Contact forces on a line: energy bounds for AAAABC with masses 3 : 1 : 1

Particles on a continuous line, at zero total momentum, have H = Σpᵢ²/2mᵢ − Σgᵢⱼ δ(xᵢ − xⱼ), with ħ = 1, masses m_A = 3, m_B = 1 and m_C = 1, and couplings g_AA = 2, g_AB = 3, g_AC = 1 and g_BC = 1. Like particles are bosons. Bound the bottom E of the spectrum of AAAABC, and test its stability.

Bounds given as decimals are rounded outwards (lower ones down, upper ones up), and decimal values of ε down. Percentages come from the printed numbers.

Pairs. If the kinetic energy is shared out as Σaᵢⱼpᵢⱼ², with pᵢⱼ conjugate to xᵢ − xⱼ, each attractive pair contributes at least −g²/4a. With μ the reduced mass, the naive a = 1/(10μ) drops the pairs' overall motion, and Hall and Post's a = (mᵢ + mⱼ)/(2μΣm) does not. Their optimized version also mixes spectators' momenta into each pᵢⱼ (particles are numbered alphabetically). Percentages are gaps to the best upper bound, relative to its size.
The attractive pairs AA, AB, AC and BC get a = (1/15, 2/15, 2/15, 1/5) and E ≥ 6 × (−15) + 4 × (−135/8) + 4 × (−15/8) − 5/4 = −665/4 (131%), or a = (1/7, 4/21, 4/21, 1/7) and E ≥ 6 × (−7) + 4 × (−189/16) + 4 × (−21/16) − 7/4 = −385/4 (34%). With p₁₂ = (p₁ − p₂)/2, p₁₅ = (p₁ − p₅)/2 + (1/6)(p₂ + p₃ + p₄ + p₆), p₁₆ = (p₁ − p₆)/2 + (3/8)(p₂ + p₃ + p₄ + p₅) and p₅₆ = (p₅ − p₆)/2 + (5/18)(p₁ + p₂ + p₃ + p₄), the shares can be a = (0.13838, 0.23644, 0.12875, 0.18532), rounded down, and E ≥ −90.54 (26%).

Orderings. Cut space into the orderings of the particles, and split each contact's g into shares y and y′ for the two orderings that meet there. In one ordering, give the particles numbers u that step up by y from left to right. Completing the squares |∂ᵢΨ + 2mᵢuᵢΨ|², with Σmu shifted to 0, absorbs those shares and leaves the energy ε = −2[Σmu² − (Σmu)²/Σm], so E ≥ min ε. One choice is y = g/2. Another is Barta's, 2mᵢuᵢ = −∂ᵢ ln ψ for ψ = exp(−Σκᵢⱼ|xᵢ − xⱼ|) with κ = μg, and then ε is ψ's local energy. Mirror images are counted together.
Here κ = 3 (AA), 9/4 (AB), 3/4 (AC) and 1/2 (BC).
ordering | ε for y = g/2 | 2mu from ψ | its ε
AAAABC | −1861/28 | −12, −6, 0, 6, 17/2, 7/2 | −313/4
AAAACB | −1333/28 | −12, −6, 0, 6, 5/2, 19/2 | −337/4
AAABAC | −766/7 | −12, −6, 0, 4, 21/2, 7/2 | −125/2
AAABCA | −556/7 | −12, −6, 0, 4, 2, 12 | −64
AAACAB | −334/7 | −12, −6, 0, 1, 15/2, 19/2 | −85
AAACBA | −70 | −12, −6, 0, 1, 5, 12 | −67
AABAAC | −831/7 | −12, −6, −1/2, 9/2, 21/2, 7/2 | −58
AABACA | −766/7 | −12, −6, −1/2, 9/2, 2, 12 | −119/2
AABCAA | −2257/28 | −12, −6, −1/2, 1/2, 6, 12 | −241/4
AACAAB | −327/7 | −12, −6, −1/2, 3/2, 15/2, 19/2 | −85
AACABA | −622/7 | −12, −6, −1/2, 3/2, 5, 12 | −67
ABAAAC | −706/7 | −12, −5, −3/2, 9/2, 21/2, 7/2 | −259/4
ABAACA | −93 | −12, −5, −3/2, 9/2, 2, 12 | −265/4
ACAAAB | −346/7 | −12, −2, −9/2, 3/2, 15/2, 19/2 | −337/4
BAAAAC | −391/7 | −19/2, −15/2, −3/2, 9/2, 21/2, 7/2 | −331/4
Halving is limited by AABAAC, where u = (0, 1, 5/2, 4, 5, 11/2) and E ≥ −2[325/2 − 38²/14] = −831/7 (65%). Barta's choice is limited by AAACAB, and gives E ≥ −85 (18%).

Best shares. Maximizing min ε, with y + y′ ≥ g at each contact, is a convex problem, whose solution is rounded here. The last column compares its multipliers with the orderings' probabilities in the best one-term trial state, each rounded so that they add up to 1.
ordering | y | ε | probability
AAAABC | 1, 1, 1, 2.797, −1.869 | −72.26 | 0.141 / 0.144
AAAACB | 1, 1, 1, 0.216, 2.869 | −72.27 | 0.066 / 0.065
AAABAC | 1, 1, 1.899, 0.203, −0.006 | −72.27 | 0.101 / 0.106
AAABCA | 1, 1, 2.015, −0.744, 1.006 | −72.29 | 0.031 / 0.033
AAACAB | 1, 1, 0.461, 0.784, 2.793 | −72.26 | 0.045 / 0.042
AAACBA | 1, 1, 0.39, 1.744, 0.207 | −72.26 | 0.027 / 0.030
AABAAC | 1, 1.008, 1.101, 1, 0.051 | −72.27 | 0.096 / 0.100
AABACA | 1, 1.08, 0.985, 0.317, 0.949 | −72.24 | 0.029 / 0.032
AABCAA | 1, 1.13, 0.5, 0.683, 1 | −72.28 | 0.023 / 0.025
AACAAB | 1, 0.692, 0.539, 1, 2.815 | −72.24 | 0.043 / 0.040
AACABA | 1, 0.661, 0.61, 1.87, 0.185 | −72.25 | 0.026 / 0.028
ABAAAC | 0.119, 1.992, 1, 1, 0.079 | −72.24 | 0.107 / 0.112
ABAACA | 0.158, 1.92, 1, 0.339, 0.921 | −72.26 | 0.033 / 0.035
ACAAAB | 0.92, 0.308, 1, 1, 2.842 | −72.27 | 0.054 / 0.050
BAAAAC | 2.881, 1, 1, 1, 0.08 | −72.26 | 0.178 / 0.158
So E ≥ −72.29, and with six decimals in y, E ≥ −72.26 (0.40%, 0.1 s).

Upper bounds. The state exp(−Σ c × gap between neighbours) is continuous if each rate c depends only on the two groups that the gap separates, and an ordering then has weight Π1/c, as does its mirror image.
Barta's ψ has c = 12 (A|AAABC), 19/2 (B|AAAAC), 7/2 (C|AAAAB), 18 (AA|AABC), 17 (AB|AAAC), 14 (AC|AAAB), 12 (BC|AAAA), 18 (AAA|ABC) and 37/2 (AAB|AAC), and the weighted mean of its ε gives E ≤ −71.50. Rates (12, 8.5, 3.8, 19, 17, 15, 11, 18, 19) give −71.54, and a sum of six such terms gives −71.97 (12 s).

Result. The same method bounds the fragments, whose energies are the break-up thresholds. For the whole cluster, −72.26 ≤ E ≤ −71.97. The thresholds obey E(AAAAB) ≥ −64.44, E(AAABC) ≥ −37.63, E(AAAAC) ≥ −35.26 and E(AAAB) + E(AC) ≥ −33.01, and the rest are no lower than the last, so AAAABC is stable by at least 7.5.